Orientation of ClCP in 100 kV/cm

Treat ClCP as a rigid linear rotor with B = 3.036 GHz. A static field of 100 kV/cm acts on its dipole of 0.25 D (B3LYP/def2-TZVPPD). The coupling is 0.5034 GHz per D·kV/cm. In units of B, rounded, with constants dropped and nuclear spin ignored,

H = J² − 4.15 cos θ,

where θ is the angle between axis and field. The angular momentum J has projection M = 1 on the field. Bound the lowest energy E in this sector, and its ⟨cos θ⟩. All claims are about this model, not about experiment.

Bounds, including derived ones and the tabulated min U and max U, are rounded outwards (lower ones down, upper ones up). Slacks come from the printed numbers.

Put c = cos θ and write the state's θ dependence as (1 − c²)^(1/2)f(c). Then H takes f to −(1 − c²)f″ + 4cf′ + (2 − 4.15c)f. Dropping the derivatives gives E ≥ −2.15, from c = 1. The field-free state f = 1 has ⟨c⟩ = 0 and ⟨c²⟩ = 0.2, so E ≤ 2.0000.

For f = exp(∫W dc) the local energy is

U = 2 − 4.15c + 4cW − (1 − c²)(W′ + W²),

and Barta's inequalities put E between its least and greatest values on [−1, 1]. The least is concave in W, so finding a good polynomial W is a convex problem.

W = 0.9 gives U = 1.19 − 0.55c + 0.81c², with minimum 1.097 at c = 0.34.

W = 0.9593 − 0.1226c gives U ≈ 1.20234 − 0.07758c + 0.29223c² − 0.23522c³ + 0.01503c⁴, with minima 1.1965 at c = 0.17 and 1.1968 at c = 1.

W = 0.97594 − 0.169c + 0.038c² gives U ≈ 1.216541 + 0.007628c + 0.004726c² − 0.089024c³ + 0.101288c⁴ − 0.012844c⁵ + 0.001444c⁶, with minima 1.21585 at c = −0.14 and 1.21573 at c = 0.63.

In the table, Ritz's upper bound uses a polynomial f of one degree more than W. Degree 25 gives E ≤ 1.21868282, which is 0.781 below the field-free state's energy. Slack is the distance from min U up to that bound, relative to 0.781. The moments are those of the dual optimum, an uncertified distribution on the lowest points of U.

degree of W | min U | slack | max U | Ritz | ⟨c⟩ | ⟨c²⟩ | time
0 | 1.09 | 16% | 2.6 | 1.272 | 0.380 | 0.144 | 30 ms
1 | 1.196 | 2.9% | 1.83 | 1.2199 | 0.354 | 0.247 | 60 ms
2 | 1.2157 | 0.38% | 1.42 | 1.2186919 | 0.347 | 0.263 | 60 ms
3 | 1.21800 | 0.087% | 1.300 | 1.21868286 | 0.346 | 0.265 | 100 ms
5 | 1.218657 | 0.0033% | 1.2269 | 1.21868282 | 0.346 | 0.266 | 200 ms
7 | 1.2186818 | 0.00013% | 1.21935 | 1.21868282 | 0.346 | 0.266 | 200 ms

The state of degree 25 has ⟨c⟩ = 0.346 and ⟨c²⟩ = 0.266. Altogether 1.2186818 ≤ E ≤ 1.21868282, or about 3.700 GHz for ClCP. Ritz's bound is at least as close as Barta's in every row. The constant W = 4.15/4 would make U flat, and the bound exact, if the cos²θ coupling were W² ≈ 1.08 in place of 0.

E is concave in the coupling x = 4.15 of cos θ, with slope −⟨cos θ⟩. Lower bounds on either side (each from its own W), with the Ritz bound at x (rounded up), therefore enclose the slope. W of degree 0 gives E ≥ 1.91 at x = 1.15 and E ≥ −0.26 at 7.15, so (1.91 − 1.22)/3 ≤ ⟨cos θ⟩ ≤ (1.22 + 0.26)/3, or 0.23 ≤ ⟨cos θ⟩ ≤ 0.50. W of degree 1 gives E ≥ 1.51 at x = 3.15 and E ≥ 0.81 at 5.15, so (1.51 − 1.22)/1 ≤ ⟨cos θ⟩ ≤ (1.22 − 0.81)/1, or 0.29 ≤ ⟨cos θ⟩ ≤ 0.41. W of degree 7 gives E ≥ 1.2221349 at x = 4.14 and E ≥ 1.2152227 at 4.16, so (1.2221349 − 1.2186829)/0.01 ≤ ⟨cos θ⟩ ≤ (1.2186829 − 1.2152227)/0.01, or 0.34520 ≤ ⟨cos θ⟩ ≤ 0.34602. The mean dipole of ClCP along the field is between 0.08630 and 0.08651 D.

Gaps and ratios use the printed bounds unless stated. Intermediate decimals and uncertified values are each rounded from full precision. The final lower bound is the table's at degree 7.